Delsarte–Yudin and Cohn–Woo three-point bounds for 46 particles on the sphere S⁶ with the long-range repulsion −r

N = 46 classical particles lie on the unit sphere in ℝ⁷, and r is the chord between two. The energy E sums −r over all 1035 pairs, and E₀ is its minimum.

Bounds are rounded outwards (lower ones down, upper ones up). The percentages that pairs and triples leave or close come from the printed bounds.

With t = x·y = 1 − r²/2, a pair has f(t) = −(2 − 2t)^(1/2). The zonal polynomials of S⁶ are P₁ = t, P₂ = (7t² − 1)/6, P₃ = (3t³ − t)/2, P₄ = (33t⁴ − 18t² + 1)/16, P₅ = (143t⁵ − 110t³ + 15t)/48, … By the addition theorem, each structure factor S_k = 1 + (1/23) Σ_pairs P_k(t) is a sum of squares. For h = Σ c_k P_k,
E = 1058 c₀ − 23 h(1) + Σ_pairs (f − h) + 23 Σ_(k≥1) c_k S_k,
so E₀ ≥ 1058 c₀ − 23 h(1) if h ≤ f and c₁, c₂, … ≥ 0.

Where should h touch f? The uniform moments are ⟨t^j⟩ = 0, 1/7, 0, 1/21, 0, … If S₁ to S_m vanished, a particle's 45 partners would have Σ t^j = 46⟨t^j⟩ − 1 = −1, 39/7, −1, 25/21, −1, … up to j = m. Rule m, the Gauss or Radau quadrature for these sums, puts w partners at each root t of a polynomial. As f's derivatives are nonnegative, its Hermite interpolant there is an h ≤ f. Each has c_k ≥ 0, and proves E₀ ≥ 23 Σ w f. The last column is the rule's own 1 + Σ w P_(m+1)(t), which no real configuration can make negative. All entries are calculated from the unrounded t and w.
m | polynomial | t (w) | f(t) | lower bound | S_(m+1)
1 | 45t + 1 | −0.022 (45) | −1.430 | −1479.9 | −6.5
2 | (t + 1)(77t − 8) | −1 (5.14), 0.104 (39.86) | −2.000, −1.339 | −1463.79 | −6.1
3 | 133t² + 21t − 16 | −0.435 (18.91), 0.277 (26.09) | −1.694, −1.203 | −1458.453 | −0.75
4 | (t + 1)(72t² + 5t − 8) | −1 (0.61), −0.370 (20.47), 0.300 (23.92) | −2.000, −1.655, −1.183 | −1458.188 | 0.91
At m = 5, 33t³ + 63t² + 3t − 7 has a root outside (−1, 1). Rule 4 has S₆ = 3.1, S₇ = −0.017, S₈ = 0.80, S₉ = 0.59, S₁₀ = 1.9. Imposing S_k ≥ 0 up to k = 18 gives −1458.188.

For an explicit h of degree 4, round the nodes to −1, −0.4, −0.4, 0.3, 0.3 (doubled where h is tangent). Calculated unrounded and shown to 6 decimals, f's divided differences are
order 0: −2, −1.67332, −1.67332, −1.183216, −1.183216
order 1: 0.544467, 0.597614, 0.700149, 0.845154
order 2: 0.08858, 0.146478, 0.207151
order 3: 0.044537, 0.086676
order 4: 0.032414
h = −2 + 0.544467(t + 1) + 0.08858(t + 1)(t + 0.4) + 0.044537(t + 1)(t + 0.4)² + 0.032414(t + 1)(t + 0.4)²(t − 0.3)
= −1.414532 + 0.707084t + 0.18236t² + 0.093159t³ + 0.032414t⁴
= −1.386937 + 0.738137 P₁ + 0.171464 P₂ + 0.062106 P₃ + 0.015716 P₄.
Here f − h = (t + 1)(t + 0.4)²(t − 0.3)² f⁽⁵⁾(ξ)/120 ≥ 0, h(1) = −0.399514 and E₀ ≥ −1458.20.

Could real particles follow rule 4? Call its shells A, B, C. The polynomials ℓ_a = Σ ℓ_ak P_k that are 1 on shell a and 0 on the others are 0.0387 + 0.0847 P₁ + 1.046 P₂, 0.373 − 1.6563 P₁ − 2.0294 P₂, 0.5882 + 1.5716 P₁ + 0.9834 P₂. Sums of their products would be uniform averages, so a pair in shell c, at t, would carry 46 Σ ℓ_ak ℓ_bk P_k(t)/n_k − ℓ_a(1)δ_bc − ℓ_b(1)δ_ac triangles with the other sides a and b, where n_k = 1, 7, 27 counts harmonics. The table uses the unrounded t and ℓ, and takes each triangle on one of its sides.
ab on c | Gram determinant | count
AA on A | −4 | −0.453
AB on A | −1.877 | 1.283
AC on A | −0.489 | −1.218
BB on A | −0.547 | −4.611
BC on A | −0.005 | 23.8
CC on A | −0.361 | 1.333
BB on B | 0.488 | 6.309
BC on B | 0.718 | 13.301
CC on B | 0.616 | 9.902
CC on C | 0.783 | 14.405
The count is negative for AA on A, AC on A and BB on A. The count is positive, although a negative determinant forbids the triangle, for AB on A, BC on A and CC on A.

For three distinct particles x, y, z let u = x·y, v = x·z, p = y·z − uv and q = (1 − u²)(1 − v²). The zonal polynomials of the azimuths about x become Q₀ = 1, Q₁ = p, Q₂ = (6p² − q)/5, Q₃ = (8p³ − 3pq)/5, Q₄ = (80p⁴ − 48p²q + 3q²)/35, Q₅ = (24p⁵ − 20p³q + 3pq²)/7, … Averaged over triples, M_k[i, j] = 44⟨u^i v^j Q_k⟩ + ⟨u^(i+j) (1 − u²)^k⟩ is positive semidefinite, by the same addition theorem, and the Gram determinant requires q ≥ p². A semidefinite program adds this up to total degree D, and interval arithmetic verifies its bound.
D | moments | nearest shells t (w) with w > 0.06, uncertified | lower bound | seconds
8 | 40 | −1 (0.1), −0.88 (0.9), −0.36 (20.3), 0.24 (1.7), 0.31 (22) | −1458.1662 | 0.2
10 | 66 | …, −0.8 (0.9), −0.37 (17.8), −0.19 (2.7), 0.3 (23.1), 0.49 (0.2) | −1458.1453 | 0.9
12 | 101 | …, −0.74 (0.5), −0.55 (3.2), −0.32 (17.4), 0.16 (1.9), 0.31 (21.5) | −1458.1372 | 4.6
14 | 146 | …, −0.6 (2.6), −0.34 (17.3), −0.13 (1.2), 0.18 (3.2), 0.32 (20.2) | −1458.1305 | 7.5
16 | 203 | …, −0.61 (2.5), −0.44 (2), −0.32 (16.6), 0.23 (6.5), 0.33 (17) | −1458.1295 | 8.7
At D = 16 the partners aren't all resolved into sharp shells. Each t is a group's mean, and the rms spread about the means is 0.02.

The best of 1000 numerical descents has, numerically, 8 kinds of site, with t from −1 to 0.446. Its verified energy gives −1458.1295 ≤ E₀ ≤ −1458.0788. Random positions average −1433.77, so the correlation energy (the amount that the upper bound saves) is 24.31. Pairs alone leave 0.45% of the correlation energy. Triples close 20.0% of that at D = 8, 39.1% at D = 10, 46.5% at D = 12, 52.7% at D = 14 and 53.6% at D = 16, leaving 0.21%.

At D = 10 the gain over pairs (uncertified) falls to 94% without M₀, 14% without M₁, 33% without M₂ and 26% without M₃. It stays above 95% without any one of q ≥ p², M₄ and M₅. At D = 16, S₁ to S₈ are 0, 0.00015, 0, 0.049, 1.1, 2.5, 0.44, 0.70 in the relaxed optimum (where 0 means under 10⁻⁴) and 1.2×10⁻¹¹, 5.2×10⁻⁵, 0.00031, 0.050, 1.4, 2.0, 0.79, 0.61 in the trial. On the trial, the certificate's slack comes from penalized triangles (43%), M₃ (29%), M₂ (12%), M₄ (11%) and smaller terms (5%). No pair's slack can exceed the gap, so interval bounds on it show that a ground state has every r ≥ 0.12.